Local energies of the spin-1 XXZ bond-alternating chain with single-ion anisotropy

Each cell n ∈ ℤ has spins aₙ and bₙ of length 1 (ħ = 1), and

H = Σₙ [aˣₙbˣₙ + aʸₙbʸₙ + 0.5 aᶻₙbᶻₙ − (bˣₙaˣₙ₊₁ + bʸₙaʸₙ₊₁) − 0.5 bᶻₙaᶻₙ₊₁ + (aᶻₙ)² + (bᶻₙ)²].

Bound the ground-state energy per cell, e, by Barta's inequality with Jastrow functions.

Bounds are rounded outwards (lower ones down, upper ones and ⟨H⟩ up), but values after ≈ are rounded to the nearest. Gaps come from the printed bounds.

Turning a₁, b₂, a₃, b₄, … by π about z leaves no positive off-diagonal element. The ground state is then nonnegative, so for any ψ > 0, e is an average of the local energy Hψ/ψ per cell over configurations, and at least its minimum. For spins of length s and z component m, put ψ = φ Π √binomial(2s, s + m). A step from m to m ± 1 then contributes s ∓ m in place of a square root. A pattern lists the sites in the order a₁, b₁, a₂, … and repeats. In patterns, +, 0 and − are m = 1, 0 and −1.

For φ = 1 the local energy is 2 on ++, −1 on +0, −2 on +−, 0.5 on +++0, −1.5 on +0+− and −1.75 on +−00, and a search of all patterns finds nothing lower than −2.

For φ = Πₙ u^((aᶻₙ)² + (bᶻₙ)²) v^(aᶻₙbᶻₙ) w^(bᶻₙaᶻₙ₊₁), lowering aᶻₙ and raising bᶻₙ multiplies φ by u^(−2aᶻₙ + 2bᶻₙ + 2) v^(aᶻₙ − bᶻₙ − 1) w^(−bᶻₙ₋₁ + aᶻₙ₊₁); lowering bᶻₙ and raising aᶻₙ₊₁, by u^(−2bᶻₙ + 2aᶻₙ₊₁ + 2) v^(−aᶻₙ + bᶻₙ₊₁) w^(bᶻₙ − aᶻₙ₊₁ − 1) (with the values before the move).

pattern | local energy | at u = 5/6, v = 11/14, w = 13/14
++ | 2 | 2.0000
+0 | 1 − w − v | −0.7143
+− | 2 − 2(u⁻²vw² + u⁻²v²w) | −1.6021
00 | −u²v⁻¹ − u²w⁻¹ | −1.6317
+−−+ | 1 − 2u⁻²vw⁻² | −1.6244
+−0+−0 | −(2/3)(u⁻²w + u⁻²v) | −1.6457

Each piece of the local energy depends on at most four consecutive spins, so a configuration is a path through overlapping words, and the lowest is a cycle. The table shows a few, including the lowest from a search of them all, the pattern +−0+−0, so e ≥ −288/175 ≈ −1.6457.

A matrix-product state of bond dimension 32 gives e ≤ −1.418. Each row below optimizes one factor for every product of z components of its type and of even degree. Distances count places in the order above. The factors printed above were simplified, so a row of the same type can do better. A gap is the distance to −1.418 as a fraction of that bound's depth below the infinite-temperature energy of 4/3.

products | factors | e ≥ | gap | some lowest patterns | ⟨H⟩ in ψ | time
one site | 2 | −2 | 21% | 00, −+ | −0.99999 | 0.01 s
pairs, distance ≤ 1 | 4 | −1.638 | 8.0% | 00, −+, +−−+ | −1.240 | 0.01 s
pairs, distance ≤ 2 | 6 | −1.610 | 7.0% | +−, 00, −+ | −1.270 | 0.01 s
pairs, distance ≤ 3 | 8 | −1.553 | 4.9% | +−, 00, −+ | −1.344 | 0.08 s
degree ≤ 4, distance ≤ 1 | 6 | −1.637 | 8.0% | 00, +0−0, +−00 | −1.208 | 0.02 s
degree ≤ 4, distance ≤ 2 | 16 | −1.548 | 4.7% | 00, −+, ++−− | −1.268 | 0.03 s

So local energies and that state give −1.548 ≤ e ≤ −1.418. The lower bound comes from the optimized factors of the row “degree ≤ 4, distance ≤ 2”, by a separate certificate that is not printed. For comparison, locally translation-invariant density matrices on six spins give e ≥ −1.474 (0.9 s), a gap of 0.056, which is 2.3 times narrower than the 0.130 of local energies. Altogether, with those density matrices, −1.474 ≤ e ≤ −1.418.